Frustrating spins 1/2 on an offset stack of two triangles

All 6 sites have spin s = 1/2. H = Σ J Sᵢ·Sⱼ over 9 bonds:
J = 3 on 2–3, 2–4, 4–5
J = 1 on 1–2, 3–5, 5–6
J = x on 1–3, 3–4, 4–6
As x rises from 0, bound the first point x* at which the ground state's total spin changes.

Bounds are rounded outwards (lower ones down, upper ones up), and the intercepts and slopes of the states' lines are rounded up. Percentages come from the printed bounds.

Write H = A + xB. For x ≤ 0, Lieb–Mattis applies to the sublattices {1,3,4,6} and {2,5}, of spins 4×1/2 = 2 and 2×1/2 = 1, so S = 1. Let E be the lowest energy with S = 1, and F that of the other 3 sectors. Certified diagonalization (<0.1 s) gives, at x = 0:
S | multiplets | energy ≥ | slope ⟨B⟩ ≤
0 | 5 | −5.203 | 0.282
1 | 9 | −5.320 | 0.505
2 | 5 | −2.594 | 0.535
3 | 1 | 2.999 | 0.751

Split B into solvable pieces, with S(…) summing spins:
  S₄·S(3,6) ≥ −(1/2)×(1 + 1) = −1
  S₁·S₃ ≥ −(1/2)×(1/2 + 1) = −0.75
So B ≥ −1 − 0.75 = −1.75. By Weyl, F ≥ −5.203 − 1.75x while E's state at x = 0 gives E ≤ −5.319 + 0.505x, so x* ≥ 0.116/2.255 ≥ 0.0514.

E and F are concave, so they lie above their chords and below their states' lines ⟨A⟩ + x⟨B⟩. The spin holds while one of E's lines is under F's chords, and has changed once one of F's lines is under E's chords. A coarse scan first finds the spin changed at x = 1, so start there.
x = 1: E ≥ −4.945 with line −5.131 + 0.188x, and F ≥ −4.992 (S = 0) with line −5.106 + 0.116x.
  −5.319 + 0.505x minus F's chord is −0.116 at 0 and 0.178 at 1, so x* ≥ 1×0.116/0.294 ≥ 0.39.
  −5.106 + 0.116x minus E's chord is 0.214 at 0 and −0.045 at 1, so x* ≤ 1×0.214/0.259 ≤ 0.83.
x = 0.5: E ≥ −5.094 with line −5.288 + 0.39x, and F ≥ −5.077 (S = 0) with line −5.184 + 0.217x.
  [0, 0.5] is safe: at worst, at 0.5, −5.093 < −5.077.
  −5.288 + 0.39x minus F's chord is −0.016 at 0.5 and 0.094 at 1, so x* ≥ 0.5 + 0.5×0.016/0.11 ≥ 0.57.
  −5.184 + 0.217x minus E's chord is 0.0185 at 0.5 and −0.022 at 1, so x* ≤ 0.5 + 0.5×0.0185/0.0405 ≤ 0.73.
x = 0.65: E ≥ −5.039 with line −5.259 + 0.341x, and F ≥ −5.046 (S = 0) with line −5.169 + 0.192x.
  −5.288 + 0.39x minus F's chord is −0.016 at 0.5 and 0.0115 at 0.65, so x* ≥ 0.5 + 0.15×0.016/0.0275 ≥ 0.587.
  −5.169 + 0.192x minus E's chord is 0.021 at 0.5 and −0.0052 at 0.65, so x* ≤ 0.5 + 0.15×0.021/0.0262 ≤ 0.621.
x = 0.6: E ≥ −5.056 with line −5.27 + 0.358x, and F ≥ −5.056 (S = 0) with line −5.175 + 0.201x.
  −5.27 + 0.358x minus F's chord is −0.014 at 0.5 and 0.0008 at 0.6, so x* ≥ 0.5 + 0.1×0.014/0.0148 ≥ 0.594.
  −5.175 + 0.201x minus E's chord is 0.0016 at 0.6 and −0.00535 at 0.65, so x* ≤ 0.6 + 0.05×0.0016/0.00695 ≤ 0.612.
x = 0.597: E ≥ −5.0569 with line −5.2711 + 0.3589x, and F ≥ −5.0561 (S = 0) with line −5.1758 + 0.2006x.
  [0.5, 0.597] is safe: at worst, at 0.597, −5.0568 < −5.0561.
  −5.2711 + 0.3589x minus F's chord is −0.0007367 at 0.597 and 0.00024 at 0.6, so x* ≥ 0.597 + 0.003×0.0007367/0.0009767 ≥ 0.5992.
  −5.1758 + 0.2006x minus E's chord is 0.00056 at 0.6 and −0.00641 at 0.65, so x* ≤ 0.6 + 0.05×0.00056/0.00697 ≤ 0.6041.
x = 0.5996: E ≥ −5.056 with line −5.2705 + 0.358x, and F ≥ −5.0556 (S = 0) with line −5.1755 + 0.2002x.
  [0.597, 0.5996] is safe: at worst, at 0.5996, −5.0559 < −5.0556.
  −5.2711 + 0.3589x minus F's chord is −0.00030356 at 0.5996 and 0.00024 at 0.6, so x* ≥ 0.5996 + 0.0004×0.00030356/0.00054356 ≥ 0.5998.
x = 0.5999: E ≥ −5.0559 with line −5.2705 + 0.3579x, and F ≥ −5.0555 (S = 0) with line −5.1755 + 0.2001x.
  [0.5996, 0.5999] is safe: at worst, at 0.5999, −5.0557 < −5.0555.
  −5.2711 + 0.3589x minus F's chord is −0.00029589 at 0.5999 and 0.00024 at 0.6, so x* ≥ 0.5999 + 0.0001×0.00029589/0.00053589 ≥ 0.5999.

So 0.5999 ≤ x* ≤ 0.6041. The width is 0.70% of the lower end, and Weyl's bound reached 8.6% of that end. To first order in x, S = 0 would cross at (−5.203 + 5.32)/(0.505 − 0.282) ≈ 0.525. Classical spins start to cant near 0.717. Further diagonalization finds a ground state with S = 0 at x = 0.606, 1 and 1.5; S = 1 at x = 2, 3, 5 and 10.